Heat-bath dynamics of the paths of a 3-state Markov chain

A doubly infinite sequence of the letters a, b, c is a stationary Markov chain, whose transition matrix is [[4,0,2], [3,2,1], [2,2,2]]/6. At rate 1 each site is redrawn given all the others. Bound the generator's gap Δ in equilibrium.

All bounds are rounded outwards (lower ones down, upper ones up). The percentage width comes from the printed bounds, as does the percentage after “at least”, which is rounded down.

Minus the generator is H = Σhᵢ, with projectors hᵢ = 1 − (conditional average over site i). In each context, with a dot for that site, the odds of a:b:c are
4:0:1 in a·a
2:0:1 in a·c
6:3:1 in b·a
0:2:1 in b·b
3:1:1 in b·c
4:3:2 in c·a
0:1:1 in c·b
2:1:2 in c·c
Elsewhere its value is forced.
The moves connect all fillings of 2 or more sites, so only constants are invariant.

Path coupling gives Δ ≥ κ if a one-site difference between two copies always heals faster, by κ, than it spreads. The same update rule extends to forbidden configurations, so the copies may pass through those. The difference heals at rate 1, and spreads at the total variation by which it shifts a neighbour's law. When the site beyond is a, b, c, that is:
difference | left | right | worst total
a/b | 4/5, 3/5, 4/9 | 3/10, 2/3, 1/5 | 22/15
a/c | 2/15, 1/10, 8/45 | 16/45, 1/2, 4/15 | 61/90
b/c | 2/3, 3/5, 2/5 | 7/45, 1/6, 1/5 | 13/15
So κ = 1 − 22/15 = −7/15, which fails.

On 2 free sites (in parentheses) between fixed ones, the slowest blocks of H are
a(aa,ac,ca,cb,cc)a: [[18,−9,−9,0,0], [−36,51,0,0,−15], [−36,0,61,−15,−10], [0,0,−20,30,−10], [0,−30,−20,−15,65]]/45, characteristic polynomial x(x − 1)(x − 2)(675x² − 1350x + 493), eigenvalues 0, (45 − √546)/45, 1, (45 + √546)/45, 2
a(ac,cb,cc)b: [[2,0,−2], [0,3,−3], [−4,−3,7]]/6, characteristic polynomial x(3x² − 6x + 2), eigenvalues 0, (3 − √3)/3, (3 + √3)/3
b(ac,bb,bc,cb,cc)b: [[12,0,−6,0,−6], [0,20,−10,−10,0], [−18,−20,44,0,−6], [0,−20,0,35,−15], [−18,0,−6,−15,39]]/30, characteristic polynomial x(x − 1)(x − 2)(45x² − 90x + 28), eigenvalues 0, (15 − √85)/15, 1, (15 + √85)/15, 2
c(ac,bb,bc,cb,cc)b: [[18,0,−6,0,−12], [0,25,−10,−15,0], [−12,−20,44,0,−12], [0,−15,0,30,−15], [−12,0,−6,−15,33]]/30, eigenvalues 0, 1/2, 1, 3/2, 2

A short certificate, checked exactly, is M = {h₁,h₂} + ΣᵢΣ_P aᵢ(P) Pᵢ ≥ 0, where h = ΣP, with one projector P for each context:
context | a₁, a₂ | 1 − Σa
a·a | 0.5, 0.31 | 0.19
a·c | 0.7, 0.11 | 0.19
b·a, c·c | 0.4, 0.41 | 0.19
b·b | 0, 0.81 | 0.19
b·c | 0.58, 0.23 | 0.19
c·a | 0.3, 0.51 | 0.19
c·b | 0.2, 0.61 | 0.19
The anticommutators have total weight 1 at distance 1, as in H², and farther terms commute and have products ≥ 0. So the translates of M add up to at most H² − 0.19H, and Δ ≥ 0.19.

The transfer matrix on a, b, c is [[4,0,2], [3,2,1], [2,2,2]]/6. From (x − 1)(18x² − 6x + 1) = 0 its top eigenvalue is 1, with left vector (7, 2, 4) and right (1, 1, 1). So P(aa) = 14/39, P(ac) = 7/39, P(ba) = 1/13, P(bb) = 2/39, P(bc) = 1/39, P(ca) = 4/39, P(cb) = 4/39, P(cc) = 4/39.

Upper bounds. A test function Σₓe^(ikx)uₓ gives Δ ≤ f/S, its Dirichlet form over its variance, per site. Below, [w] is 1 where the string w occurs and 0 elsewhere. For u = [a] − [b] at k = 0, f sums probability × rate × |change|² over one direction of each move that contributes: a(c→a)a 7/117 × 4/5 × 1; a(c→a)c 7/117 × 2/3 × 1; b(b→a)a 1/39 × 3/5 × 4; b(b→a)c 1/117 × 3/5 × 4; b(c→a)a 1/117 × 3/5 × 1; b(c→a)c 1/117 × 3/5 × 1; b(c→b)a 1/117 × 3/10 × 1; b(c→b)b 1/117 × 2/3 × 1; b(c→b)c 1/117 × 1/5 × 1; c(b→a)a 2/39 × 4/9 × 4; c(b→a)c 2/117 × 2/5 × 4; c(c→a)a 4/117 × 4/9 × 1; c(c→a)c 4/117 × 2/5 × 1; c(c→b)a 4/117 × 1/3 × 1; c(c→b)b 4/117 × 1/2 × 1; c(c→b)c 4/117 × 1/5 × 1. S is the Fourier sum of the covariances at all distances, and both come from unrounded values. The best few distinct bounds from each length of string, with k the best multiple of π/2 or π/3 for each u:
u | mean | covariance at distance 0, 1, … | k | S | f | Δ ≤
[a] | 7/13 | 42/169, 35/507, 14/1521 | 0 | 882/2197 | 932/5265 | 0.441
[b] | 2/13 | 22/169, 14/507, 1/507 | 0 | 410/2197 | 67/702 | 0.512
[a] − [b] | 5/13 | 92/169, 94/507, 16/507 | 0 | 2140/2197 | 785/2106 | 0.383
[a] − [c] | 3/13 | 134/169, 64/507, −1/507 | 0 | 2242/2197 | 0.603 | 0.591
[aa] | 14/39 | 350/1521, 56/507, 140/4563 | 0 | 0.519 | 1526/5265 | 0.559
[bb] | 2/39 | 74/1521, 22/1521, 14/4563 | 0 | 0.08385 | 227/3510 | 0.772
[aaa] | 28/117 | 0.182, 0.102, 224/4563 | 0 | 0.5150 | 0.3475 | 0.675
[acb] | 7/117 | 770/13689, −49/13689, −49/13689 | 2π/3 | 0.06275 | 661/10530 | 1.01
Optimizing u on 2, 3, 4, 5, 6 sites (5, 13, 34, 89, 233 parameters, 0.3 s) gives Δ ≤ 0.3810, 0.37744, 0.37720, 0.37718, 0.37717 at k = π/8.

Lower bounds. Let εₘ be the least nonzero level of m consecutive terms with the worst fixed boundary. Terms more than 1 apart commute, so their products are ≥ 0, and ‖h‖ ≤ 1. Squaring the block and adding its translates, as Knabe did, then gives Δ ≥ (mεₘ − 1)/(m − 1). Gosset and Mozgunov's weights j(m + 1 − j) on the terms give (28/27)(ε₆ − 3/28) at m = 6. More flexibly, a semidefinite program makes Σᵢⱼhᵢhⱼ/(m − |i − j|) − γΣhᵢ/m + Y⊗1 − 1⊗Y ≥ 0 on the block, where Y acts on the excited states of m − 1 terms, within each class of strings that they connect. Over all translates Y cancels and only distant products are missing, so H² ≥ γH and Δ ≥ γ.
m | largest matrix | εₘ ≥ | that boundary | Knabe | Gosset–Mozgunov | unknowns in Y | γ | seconds
2 | 8 | 0.3853 | b…b | none | none | 16 | 0.310 | 0.05
3 | 21 | 0.3559 | a…b | 0.0338 | 0.0776 | 155 | 0.3702 | 0.09
4 | 55 | 0.3428 | a…b | 0.123 | 0.17 | 1180 | 0.37623 | 0.6
5 | 144 | 0.3429 | a…b | 0.178 | 0.218 | 8394 | 0.37703 | 89
6 | 377 | 0.3446 | a…b | 0.213 | 0.246 | – | not run | 0.4

What mattered at m = 4. Each version of that inequality is limited by a worst block state (uncertified), whose products at distance 0, 1, … add up to about the best γ, in units of its energy. With Y = 0 it has 8, 25, 43, 24% of its energy on successive terms, whereas Y forces equal shares.
version | % of its energy in the leading contexts | products by distance | γ
Y = 0 | c·b: 26, c·c: 23, a·c: 22, b·b: 9, the rest: 20 | 1.000, −0.879, 0.004, 0.0001 | 0.125
no products beyond distance 1 | c·a: 25, a·a: 14, c·c: 13, b·c: 12, the rest: 36 | 1.000, −0.654 | 0.346
full | c·a: 29, b·a: 16, a·a: 15, c·c: 13, the rest: 27 | 1.000, −0.634, 0.009, 0.001 | 0.37623

So 0.37703 ≤ Δ ≤ 0.37717, a width of 0.037% of the upper bound. The level ε₆ ≤ 0.3447, with <1, 2, 9, 24, 41, 24% of its energy on successive terms, lies at least 8.5% below Δ: the ends put it inside the bulk gap.